Testing the harmonic approximation for a sech-type well on the line

(a) A particle on the line has H = −d²/dx² + V with V = −20 sech⁶x (ħ²/2m = 1). E₀ is its lowest energy. Let C be the estimate of E₀ from the harmonic approximation at the minimum of V. Prove or refute the claim E₀ ≥ C.
(b) As in (a), with V = −36 sech⁶x.

Bounds are rounded outwards (lower ones down, upper ones up), and in the proof C is rounded towards E₀. Gaps and percentages come from the rounded numbers as printed.

(a) The ground state has no node, so work among even states. Put y = sech²x ∈ (0, 1], so that y′ = −2y tanh x, tanh²x = 1 − y and V = −20y³.

V is least at x = 0, where V ≈ −20 + 60x², a 1-dimensional oscillator. So C = −20 + √60 = 2√15 − 20 > −12.255.

The state ψ = (sech x)^a has ⟨yⁿ⁺¹⟩/⟨yⁿ⟩ = 2(a + n)/(2a + 2n + 1), and kinetic energy a²/(2a + 1). So ⟨H⟩ = a²/(2a + 1) − 160a(a + 1)(a + 2)/((2a + 1)(2a + 3)(2a + 5)), which has a minimum near a = 5.88, and a = 6 gives E₀ ≤ 36/13 − 3584/221 = −2972/221 < −13.447. That is less than C, so the claim is false.

A valid lower bound. For real W(x), integrating ‖ψ′ + Wψ‖² by parts gives H = A†A + U, with A = d/dx + W and U = V + W′ − W². As A†A ≥ 0, E₀ ≥ inf U, and a number lies under U if the difference can be written with no negative term. With W = (a + by) tanh x, U = −a² + (a² − 2ab + a − 2b)y + (2ab − b² + 3b)y² + (b² − 20)y³, and inf U is largest near a = 2.97 and b = 3.55. For W = (74/25 + 89y/25) tanh x,
  W′ = 267y²/25 − 104y/25 and W² = 5476/625 + 7696y/625 − 5251y²/625 − 7921y³/625
  U = −5476/625 − 10296y/625 + 11926y²/625 − 4579y³/625
  U + 337/25 = (1 − y)[(4579/625)(y − 7347/9158)² + 1419/457900] ≥ 0
so E₀ ≥ −337/25 = −13.48.

So −13.480 ≤ E₀ ≤ −13.447, a gap of 0.51% of the zero-point energy (6.53). Numerically (uncertified) E₀ ≈ −13.4653. On the same scale the lower bound misses it by 0.23%, and the upper by 0.28%. C ≈ −12.2540 lies above the numerical E₀ by 19% of that scale.

(b) Put y = sech²x ∈ (0, 1], so that y′ = −2y tanh x, tanh²x = 1 − y and V = −36y³.

V is least at x = 0, where V ≈ −36 + 108x², a 1-dimensional oscillator. So C = −36 + √108 = 6√3 − 36 > −25.6077.

The state ψ = (sech x)^a has ⟨yⁿ⁺¹⟩/⟨yⁿ⟩ = 2(a + n)/(2a + 2n + 1), and kinetic energy a²/(2a + 1). So ⟨H⟩ = a²/(2a + 1) − 288a(a + 1)(a + 2)/((2a + 1)(2a + 3)(2a + 5)), which has a minimum near a = 8.49, and a = 8 gives E₀ ≤ 64/17 − 69120/2261 = −60608/2261 < −26.8058. That is less than C, so the claim is false.

A valid lower bound. With W = (a + by + ky²) tanh x, U = −a² + (a² − 2ab + a − 2b)y + (2ab − 2ak − b² + 3b − 4k)y² + (2ak + b² − 2bk + 5k − 36)y³ + (2bk − k²)y⁴ + k²y⁵, and inf U is largest near a = 4.88, b = 3.64 and k = 0.651. For W = (73/15 + 11y/3 + 19y²/30) tanh x,
  W′ = −37y/15 + 127y²/15 + 19y³/6 and W² = 5329/225 + 2701y/225 − 402y²/25 − 3367y³/225 − 1273y⁴/300 − 361y⁵/900
  U = −5329/225 − 3256y/225 + 1841y²/75 − 8041y³/450 + 1273y⁴/300 + 361y⁵/900
  U + 161/6 = (1 − y)[(1 − y)[(y − 2/3)²(383789/248400 + 361y/900) + (1485/368)(y − 316/405)²] + 1/180] ≥ 0
so E₀ ≥ −161/6 > −26.8334.

So −26.8334 ≤ E₀ ≤ −26.8058, a gap of 0.30% of the zero-point energy (9.17). Numerically (uncertified) E₀ ≈ −26.83190. On the same scale the lower bound misses it by 0.016%, and the upper by 0.28%. C ≈ −25.60770 lies above the numerical E₀ by 13% of that scale.